Quantum bond vibrations in a C₂₀H₁₄ skeleton with one five-membered ring, one six-membered ring, one seven-membered ring and one eight-membered ring

In a Su–Schrieffer–Heeger model without Coulomb terms, 20 π electrons in all, each of spin ½, move on 20 carbon atoms, bonded along 1–2–3–4–5–6–7–8–9–10–11–12–1, 4–11, 5–15–14–13–6, 13–20–19–18–17–16–14. The one-electron matrix h has −t on each of the 23 bonds, and each t is the coordinate of its own untruncated oscillator, with the potential (t − 1)²/κ and the quantum ω. In units of an unstrained bond's hopping, κ = 0.8 and ω = 0.1. Enclose the ground energy E, counted from the free oscillators' zero-point energy.

Bounds are rounded outwards (lower ones down, upper ones up), and both terms of a bond's energy are rounded so as to lower it. The tables' gaps come from the printed numbers.

At t = 1, det(x + h) = x²⁰ − 23x¹⁸ + 221x¹⁶ − 2x¹⁵ − 1159x¹⁴ + 26x¹³ + 3634x¹² − 126x¹¹ − 7009x¹⁰ + 280x⁹ + 8236x⁸ − 270x⁷ − 5630x⁶ + 56x⁵ + 2023x⁴ + 54x³ − 304x² − 20x + 9. The occupied Hückel levels are −2.502, −2.164, −1.771, −1.669, −1.403, −1.262, −1.199, −0.865, −0.583, −0.154, which before rounding give −27.140. A Lewis structure that doubles 1–12, 2–3, 4–11, 5–6, 7–8, 9–10, 13–20, 14–15, 16–17, 18–19, at t = 1.8, gives E ≤ −10·2.8 = −28.

At any geometry the electrons' energy is at least −tr|X|, with X = h − μ, and tr|X| ≤ tr(A + XA⁻¹X)/2 for every matrix A > 0. That is quadratic in the t's, so H lies above a set of softened harmonic oscillators. For μ = 0 and a diagonal A, each atom adds −A/2. A bond gains −ct², with c the mean of 1/A on its two atoms, and its ground energy is −c/(1 − κc) + (ω/2)(√(1 − κc) − 1).
A = 2.3, as in McClelland's bound, gives E ≥ −20·1.15 − 23(0.6667 + 0.0097) = −38.5572. Better, take A = 2.2 on the 14 atoms with two bonds and 2.6 on the six atoms with three bonds:
ten bonds of type 2–2: c = 5/11, 1 − κc = 7/11, energy −0.7143 − 0.0102
eight bonds of type 2–3: c = 60/143, 1 − κc = 95/143, energy −0.6316 − 0.0093
five bonds of type 3–3: c = 5/13, 1 − κc = 9/13, energy −0.5556 − 0.0084
So E ≥ −(14·2.2 + 6·2.6)/2 − 10·0.7245 − 8·0.6409 − 5·0.564 = −38.3922.

From above, relaxing the bonds to t = 1 + κp, with p the bond order, moves the levels to −3.59, −3.18, −2.66, −2.49, −2.12, −1.85, −1.75, −1.30, −0.91, −0.42, at an elastic cost of 6.737. From the unrounded levels, that determinant gives E ≤ −33.809, and mixing in states with one phonon and one electron–hole pair gives E ≤ −33.894 (30 ms). The unrounded levels' HOMO–LUMO gap goes from 0.421 to 0.946. The tables give upper minus lower bound relative to the upper bound's gain over Hückel, here 6.754. The choice A = |X|, with μ at the Fermi level, makes the inequality exact at one geometry. At the relaxed one its diagonal is 2.02, 2.02, 1.99, 2.24, 2.20, 2.16, 1.93, 1.93, 1.97, 1.90, 2.27, 1.98, 2.20, 2.24, 1.87, 1.88, 1.97, 1.92, 1.97, 1.90. The first two rows are worked above, and each later bound is a separate certificate with a full matrix A.
A | E ≥ | gap
a number | −38.5572 | 69%
by number of bonds | −38.3922 | 67%
|X| with every t ≈ 1.47 | no bound: the oscillators are unstable | undefined
|X| at the relaxed geometry | −34.216 | 4.8%
optimized (30 ms) | −34.202 | 4.6%

At the relaxed geometry the comparison potential touches the true one and is convex, so for classical nuclei that geometry is the global minimum (to 10⁻⁶ in energy). The optimized A leaves frequencies of 0.43 to 0.83 times ω. Against the determinant it loses 0.393, 3.0% of that in the potential's minimum and 97.0% in zero-point energy, while the phonon admixture gains 0.085. Uncertified:
bonds | Hückel p | relaxed t | mean t in the lower bound
1–2 | 0.66 | 1.53 | 1.52
1–12 | 0.66 | 1.53 | 1.53
2–3 | 0.65 | 1.52 | 1.52
3–4 | 0.64 | 1.52 | 1.51
4–5 | 0.36 | 1.25 | 1.26
4–11 | 0.55 | 1.46 | 1.45
5–6 | 0.52 | 1.43 | 1.41
5–15 | 0.66 | 1.54 | 1.53
6–7 | 0.47 | 1.31 | 1.34
6–13 | 0.55 | 1.47 | 1.45
7–8 | 0.76 | 1.68 | 1.64
8–9 | 0.50 | 1.31 | 1.34
9–10 | 0.78 | 1.69 | 1.66
10–11 | 0.42 | 1.28 | 1.30
11–12 | 0.62 | 1.52 | 1.50
13–14 | 0.42 | 1.30 | 1.31
13–20 | 0.58 | 1.46 | 1.46
14–15 | 0.56 | 1.45 | 1.45
14–16 | 0.60 | 1.49 | 1.47
16–17 | 0.65 | 1.51 | 1.52
17–18 | 0.65 | 1.53 | 1.51
18–19 | 0.62 | 1.49 | 1.49
19–20 | 0.67 | 1.55 | 1.53

one change | range of relaxed t | E ≥, relaxed A | E ≥, optimized A | E ≤ | gap
ω = 0.03 | as above | −33.932 | −33.930 | −33.836 | 1.4%
ω = 0.3 | as above | −35.027 | −34.929 | −34.038 | 13%
ω = 0.5 | as above | −35.839 | −35.602 | −34.157 | 21%
ω = 1 | as above | −37.868 | −37.139 | −34.394 | 38%
κ = 0.1 | 1.04 to 1.08 | −28.034 | −28.033 | −27.982 | 6.1%
κ = 0.2 | 1.07 to 1.16 | −28.923 | −28.920 | −28.823 | 5.8%
κ = 0.3 | 1.10 to 1.24 | −29.808 | −29.804 | −29.666 | 5.5%
κ = 1.2 | 1.35 to 2.07 | unstable | −37.721 | −37.300 | 4.1%
κ = 1.5 | 1.42 to 2.36 | unstable | −40.375 | −39.872 | 4.0%